Grand potential of free fermions on the bilayer trellis lattice with two types of bond at T = 1/2

The infinite bilayer trellis lattice has sites A, B, C and D in each cell (r₁,r₂). With a bare letter meaning cell 0, the bonds of type 1 are the translates of A–A(1,0), A–B, A–C, A–C(−1,0), B–B(1,0), B–D, B–D(−1,0), C–C(1,0), C–D and D–D(1,0); those of type 2 are the translates of A–C(0,−1) and B–D(0,−1). Spinless fermions hop with the one-particle matrix h, whose elements are −3 on type 1 and −1 on type 2, with site energies 2 measured from the chemical potential. With Boltzmann's constant 1, bound W = 1 − T ln 2 − Ω, where Ω is the grand potential per site.

Bounds are rounded outwards (lower ones down, upper ones up), and the gaps between them come from the printed numbers.

Over h's eigenvalues ε, Ω = ⟨ε⟩/2 − T⟨ln 2cosh(ε/2T)⟩. So W is the mean of g(x) = (1/2) ln cosh(√x) over the spectrum of x = h². As a sum of T ln(1 + x/ν²) over Matsubara frequencies ν, g has derivatives of alternating sign. The largest absolute row sum of h is 18, so x ≤ 324.

Summing the squares in a row of hᵏ gives the diagonal of h²ᵏ.
h²: 5×3² + 2² + 1² = 50; h⁴: 50² + 6×18² + 12² + 2×9² + 5×6² + 4² + 6×3² = 5000; h⁶: 396² + 2×315² + 2×258² + 2×162² + 130² + 122² + 4×81² + 4×54² + 36² + 16×27² + 3×18² + 6×9² + 2×3² = 625010.

For k = 0, 1, …, the moments mₖ = ⟨xᵏ⟩ begin 1, 50, 5000, 625010, 86543816, 12692815160, 1934767899842. The means of (324 − x)xᵏ begin 274, 11200, 994990, 115959424, 15347381224, 2177704211998.

A Gauss, Radau or Lobatto rule replaces the spectrum by a few weighted nodes with the same moments up to order K, fixing none, one or both ends of x's range as nodes. The others are the roots of a polynomial that is orthogonal under the weight which vanishes at those ends. The rule integrates a Hermite interpolant of g, whose remainder has one sign, so rules with a node at 0 give lower bounds and the others upper bounds.
K = 1: Lobatto gives (137/162) g(0) + (25/162) g(324), so W ≥ 1.335.
   Gauss gives g(50), so W ≤ 3.189.
K = 2: Radau gives (1/2) g(0) + (1/2) g(100), so W ≥ 2.326.
   Radau gives 0.96777 g(5600/137) + 0.03223 g(324) ≈ 2.7583 + 0.2789, so W ≤ 3.038.
K = 3: Lobatto gives 0.4566 g(0) + 0.5361 g(88.84) + 0.007325 g(324) ≈ 0 + 2.341 + 0.063, so W ≥ 2.404.
   Gauss, from the roots of 250x² − 37501x + 625050, gives 0.7236 g(19.10) + 0.27638 g(130.90) ≈ 1.3305 + 1.4853, so W ≤ 2.816.
K = 4: Radau, from the roots of 6945x² − 1335712x + 46757311, gives 0.3143 g(0) + 0.50174 g(46.015) + 0.18394 g(146.31) ≈ 0 + 1.5279 + 1.0487, so W ≥ 2.576.
   Radau, from the roots of x² − 140.155x + 2097.60, gives 0.6920 g(17.04) + 0.30652 g(123.12) + 0.001457 g(324) ≈ 1.1885 + 1.5943 + 0.0126, so W ≤ 2.796.

Gaps are relative to the last row's midpoint, W ≈ 2.68, and some odd K are skipped.
K | W ≥ | W ≤ | gap/W
5 | 2.594 | 2.743 | 5.6%
6 | 2.635 | 2.735 | 3.7%
7 | 2.641 | 2.711 | 2.6%
8 | 2.656 | 2.707 | 1.9%
10 | 2.667 | 2.693 | 0.97%
12 | 2.672 | 2.687 | 0.56%
14 | 2.6751 | 2.6829 | 0.29%
16 | 2.6766 | 2.6811 | 0.17%
18 | 2.6775 | 2.6801 | 0.097%
20 | 2.6780 | 2.6795 | 0.056%
These rules and 20 exact moments took 0.3 s. The high-temperature series begins 25/2 − 625/3 + 62501/9 − 183905609/630 ≈ −285165, with growing terms. At K = 8, knowing only x ≤ 648 gives W ≤ 2.709, and having no ceiling W ≤ 2.711, which multiply the gap by 1.0 and 1.1.

Now reverse the hopping's sign on the A–A(1,0) bonds.
At A, h²: 5×3² + 2² + 1² = 50; h⁴: 50² + 2×21² + 2×18² + 3×12² + 2×9² + 6² + 4² + 4×3² = 4712; h⁶: 338² + 288² + 2×258² + 2×255² + 94² + 4×81² + 6×54² + 36² + 14×27² + 5×18² + 8×9² + 2×3² = 526730.
At B, h²: 5×3² + 2² + 1² = 50; h⁴: 50² + 4×18² + 12² + 2×9² + 5×6² + 4² + 6×3² = 4352; h⁶: 288² + 2×261² + 2×258² + 130² + 122² + 2×108² + 4×81² + 3×36² + 16×27² + 3×18² + 6×9² + 2×3² = 450698.
At C, h²: 5×3² + 2² + 1² = 50; h⁴: 50² + 4×18² + 3×12² + 2×9² + 6² + 4² + 6×3² = 4496; h⁶: 396² + 2×258² + 230² + 2×201² + 2×108² + 94² + 2×81² + 2×54² + 3×36² + 12×27² + 3×18² + 12×9² + 2×3² = 489362.
At D, h²: 5×3² + 2² + 1² = 50; h⁴: 50² + 6×18² + 12² + 2×9² + 5×6² + 4² + 6×3² = 5000; h⁶: 396² + 2×315² + 2×258² + 130² + 122² + 4×81² + 4×54² + 36² + 16×27² + 5×18² + 6×9² + 2×3² = 573170.
The moments become 1, 50, 4640, 509990, 59801576, 7271849840, …, first differing at m₂. With the same K for both models, it takes K = 7 to prove that this lowers Ω, by W ≥ 2.712 against the old bound, W ≤ 2.711.